SU(4) electrons at fillings 1/3, 9/10 and 5/2 of the lowest Landau level, near a stronger dielectric

Electrons with four degenerate flavours on the infinite plane are confined to the lowest Landau level, with ν particles per flux quantum. Lengths are in magnetic lengths ℓ, and energies in e²/ℓ. A half-space with 9 times the host's permittivity begins at distance 3, which gives each unit charge an image −0.8. The pair potential is v(r) = 1/r − 0.8/√(r² + 36), with transform v̂(k) = 2π(1 − 0.8 exp(−6k))/k. We bound ε, the least interaction energy per particle less the uniform mean field, over all flavour states, in this projected model.

Bounds are rounded outwards: lower ones and their terms down, and upper ones (the trial states' energies) up. Gaps and percentages come from the printed numbers.

The guiding centres Rⱼ have a structure factor s = ⟨|Σⱼ exp(ik·Rⱼ)|²⟩/N ≥ 0, averaged over angles and without the mean density's peak. Write x = k² and [f] = ∫s f exp(−x/2) dx. A particle has on average aₘ = 2ν − 2(−1)ᵐ + [Lₘ] ≥ 0 partners of relative angular momentum m, with Laguerre's Lₘ(x). Swapping a pair's flavours gives −(−1)ᵐ, so the SU(4) generators' structure factor, also nonnegative, has moments [Lₘ]′ = 15/2 − (5/4)aₘ for even m and −15/2 + (3/4)aₘ for odd m. Pairs of holes can't be negative in number either, so aₘ ≥ 20 − 40/ν for odd m and 12 − 24/ν for even m. With U = v̂/(4π), ε = ε₀ + [U]/2, where ε₀ = −½∫U exp(−x/2) dx = −0.56171, rounded down. Since s ≥ 0, any W ≤ U has [W] ≤ [U], and any Y ≥ 0 has [Y] ≥ 0. A certificate is a W whose moment the constraints bound from below. Interval arithmetic proves each inequality for all x > 0.

ν = 1/3.
W = 0.38L₀ + 0.05L₁ = 0.43 − 0.05x ≤ U

x | 0.5 | 1 | 2 | 3 | 4 | 7 | 10 | 15
U | 0.6990 | 0.4990 | 0.3535 | 0.2887 | 0.2500 | 0.1890 | 0.1581 | 0.1291
W | 0.4050 | 0.3800 | 0.3300 | 0.2800 | 0.2300 | 0.0800 | −0.0700 | −0.3200

So [W] = 0.66 − 0.86ν + 0.38a₀ + 0.05a₁, and ε ≥ −0.56171 + 0.18666 = −0.37505.

ν = 9/10.
W = 0.185L₀ + 0.001L₃ = 0.186 − 0.003x + 0.003x²/2 − 0.001x³/6 ≤ U

x | 0.5 | 1 | 2 | 3.3 | 8.5 | 15
U | 0.6990 | 0.4990 | 0.3535 | 0.2752 | 0.1715 | 0.1291
W | 0.1849 | 0.1843 | 0.1847 | 0.1864 | 0.1665 | −0.0840

So [W] = 0.368 − 0.372ν + 0.185a₀ + 0.001a₃, and ε ≥ −0.56171 + 0.01660 = −0.54511.

ν = 5/2. No short certificate was found that gains much.

Upper bounds come from Hartree–Fock states with full flavours and one partly filled. Uniform occupation f of a flavour gives its particles fε₀. One crystal with nearly the same aₘ as another is left out.

State | ν = 1/3 | ν = 9/10 | ν = 5/2
uniform occupation | −0.1872 | −0.5055 | −0.5055
stripes | −0.3005 (period 4.3) | −0.5158 (period 6.5) | −0.5236 (period 4.1)
triangular Wigner crystal | −0.3250 | −0.5187 (of holes) | −0.5253
triangular crystal of 2-particle bubbles | −0.2889 | – | −0.5238

Optimized lower bounds follow, first from the pair constraints up to a given m, and last with one group of them left out.

Constraints | ν = 1/3 | ν = 9/10 | ν = 5/2 | Time
s ≥ 0 alone | −0.5618 | −0.5618 | −0.5618 | –
m ≤ 1 | −0.3693 | −0.5506 | −0.5618 | 0.08 s
m ≤ 3 | −0.3592 | −0.5446 | −0.5618 | 0.1 s
m ≤ 5 | −0.3592 | −0.5445 | −0.5618 | 0.2 s
m ≤ 7 | −0.3592 | −0.5445 | −0.5618 | 0.3 s
m ≤ 11 | −0.3589 | −0.5444 | −0.5618 | 0.5 s
m ≤ 15 | −0.3589 | −0.5444 | −0.5618 | 0.6 s
m ≤ 19 | −0.3589 | −0.5444 | −0.5618 | 0.3 s
m ≤ 19 without aₘ ≥ 0 | −0.5618 | −0.5618 | −0.5618 | –
m ≤ 19 without the flavour channel | −0.3589 | −0.5444 | −0.5618 | –
m ≤ 19 without hole pairs | – | – | −0.5618 | –

With gaps relative to the best trial energy:
At ν = 1/3, −0.3589 ≤ ε ≤ −0.3250 (10%); at maximal polarization, the pair constraints of the one partly filled flavour give ε ≥ −0.3579.
At ν = 9/10, −0.5444 ≤ ε ≤ −0.5187 (5.0%); at maximal polarization, the pair constraints of the one partly filled flavour give ε ≥ −0.5193.
At ν = 5/2, −0.5618 ≤ ε ≤ −0.5253 (6.9%); at maximal polarization, the pair constraints of the one partly filled flavour give ε ≥ −0.5359.

The first amplitudes at the relaxations' optima are uncertified, and 0 means under 0.0005. They're left out for ν = 5/2.

m | 0 | 1 | 2 | 3 | 4 | 5 | 6 | 7
pseudopotential Vₘ | 0.759 | 0.322 | 0.216 | 0.165 | 0.134 | 0.114 | 0.0989 | 0.0877
ν = 1/3: aₘ with pair constraints | 0 | 0 | 0 | 0 | 0.49 | 5.36 | 0.12 | 0
in the best trial state | 0 | 0.28 | 0 | 1.40 | 0 | 2.08 | 0 | 1.52
ν = 9/10: aₘ with pair constraints | 0 | 2.33 | 3.67 | 0 | 0 | 2.36 | 6.67 | 0
in the best trial state | 0 | 3.56 | 0 | 3.56 | 0 | 3.56 | 0 | 3.56